11 repelling beads joined by 10 springs into a tree

Classical beads a to k move in three dimensions. Each of the springs ab, bc, cd, cj, de, dg, di, ef, gh, jk has the energy r²/2, and each of the 55 pairs of beads adds 1/r, r being their distance. Springs can cross. Enclose the lowest energy E₀.

Bounds are rounded outwards (lower ones down, upper ones up), the best c down, and energies in other dimensions up. Unless stated otherwise, gaps come from the printed bounds.

For any w > 0, 1/r ≥ m(w) − wr²/2 with m = (3/2)w^(1/3), and equality at w = 1/r³. Giving each pair a weight w leaves Σ m(w) plus a quadratic form in the positions, with the matrix Ω = L − L(w), where L is the springs' graph Laplacian and L(w) that of the weights. So Ω ⪰ 0 proves E₀ ≥ Σ m(w).

Equal weights. The degrees are 1, 2, 3, 4, 2, 1, 2, 1, 1, 2, 1, and det(λ − L) = λ(λ² − 3λ + 1)²(λ⁶ − 14λ⁵ + 72λ⁴ − 170λ³ + 188λ² − 86λ + 11). Its lowest nonzero root, 0.2025, must cover the eigenvalue 11w of L(w), so w = 0.0184 (rounded down) and E₀ ≥ 21.78.

Paths. There are 10, 13, 16, 12, 4 pairs at graph distances D = 1, 2, 3, 4, 5. Try w = c/D³. By Cauchy–Schwarz a pair's r² is at most D times the sum of r² along a shortest path, so it loads each spring there by c/D², shared equally among such paths. The loads, divided by c, are
cd: 1 + 5/4 + 10/9 + 10/16 + 4/25 = 4.1461
de dg: 1 + 4/4 + 6/9 + 5/16 + 2/25 = 3.0592
bc cj: 1 + 3/4 + 6/9 + 6/16 + 2/25 = 2.8717
di: 1 + 3/4 + 4/9 + 2/16 = 2.3194
ef gh: 1 + 1/4 + 3/9 + 3/16 + 2/25 = 1.8508
ab jk: 1 + 1/4 + 2/9 + 4/16 + 2/25 = 1.8022
Loads up to 1 keep Ω ⪰ 0, so c ≈ 0.2412. The unrounded c gives m ≈ 0.9337, 0.4669, 0.3112, 0.2334, 0.1867 and E₀ ≥ 23.93. Testing Ω directly allows c = 0.3642, for 27.45.

Free weights. E is convex in the Gram matrix of the beads, so its minimum in 10 dimensions is easy to find, and its unrounded distances give the best w, here rounded down.
pairs | D | r | w | m | r in 3D
ab jk | 1 | 1.191 | 0.591 | 1.2588 | 1.19
bc cj | 1 | 1.472 | 0.313 | 1.0184 | 1.47
cd | 1 | 1.852 | 0.157 | 0.8092 | 1.86
de dg | 1 | 1.542 | 0.272 | 0.9719 | 1.54
di | 1 | 1.274 | 0.483 | 1.1769 | 1.27
ef gh | 1 | 1.203 | 0.574 | 1.2466 | 1.20
ac ck | 2 | 2.663 | 0.0529 | 0.5631 | 2.66–2.67
bd dj | 2 | 3.021 | 0.0362 | 0.4962 | 3.04
bj | 2 | 2.244 | 0.0885 | 0.6685 | 2.22
ce cg | 2 | 2.983 | 0.0376 | 0.5025 | 2.99
ci | 2 | 2.532 | 0.0616 | 0.5924 | 2.56
df dh | 2 | 2.744 | 0.0483 | 0.5463 | 2.74
eg | 2 | 2.403 | 0.072 | 0.6240 | 2.42
ei gi | 2 | 2.140 | 0.102 | 0.7008 | 2.11
ad dk | 3 | 4.124 | 0.0142 | 0.3632 | 4.14
aj bk | 3 | 3.228 | 0.0297 | 0.4645 | 3.19–3.20
be bg ej gj | 3 | 4.024 | 0.0153 | 0.3724 | 3.91–4.17
bi ij | 3 | 3.574 | 0.0219 | 0.4197 | 3.23–3.97
cf ch | 3 | 4.075 | 0.0147 | 0.3674 | 4.08
eh fg | 3 | 3.414 | 0.0251 | 0.4392 | 3.43
fi hi | 3 | 3.173 | 0.0313 | 0.4727 | 3.13
ae ag ek gk | 4 | 5.042 | 0.0078 | 0.2975 | 4.88–5.24
ai ik | 4 | 4.604 | 0.0102 | 0.3253 | 4.12–5.14
ak | 4 | 4.011 | 0.0155 | 0.3740 | 3.96
bf bh fj hj | 4 | 5.023 | 0.00789 | 0.2986 | 4.86–5.21
fh | 4 | 4.249 | 0.013 | 0.3527 | 4.28
af ah fk hk | 5 | 5.964 | 0.00471 | 0.2514 | 5.72–6.24
Ω has the diagonal 0.261, 0.873, 1.945, 2.619, 0.871, 0.268, 0.871, 0.268, 0.125, 0.873, 0.261, and exact elimination finds only the positive pivots 0.261, 0.234, 0.371, 1.30, 0.617, 0.005, 0.09, 0.0008, 0.001, 0.006. So E₀ ≥ 29.790. Weights of 14 digits (<0.01 s) give 29.807, and with the best of 150 descents in 3D,
29.807 ≤ E₀ ≤ 29.832.

Relative to the upper bound, the gap is 27% with equal weights, 20% with paths, 8.0% with the best c and 0.084% with free weights. The relaxed optimum spans 4 dimensions (numerically), with Σx² = 43.4, 11.9, 10.6, 2.72 along its principal axes. The trial has Σx² = 44.2, 12.8, 12.1. Of the gap, from unrounded values, 0.5% is the quadratic form Ω, and the tangents lose 99.5%, led by the rows of bi (35.9%), ai (32.8%) and af (7.9%). The best energies found in 1D (44.798) and in 2D (30.087) obey the same bound.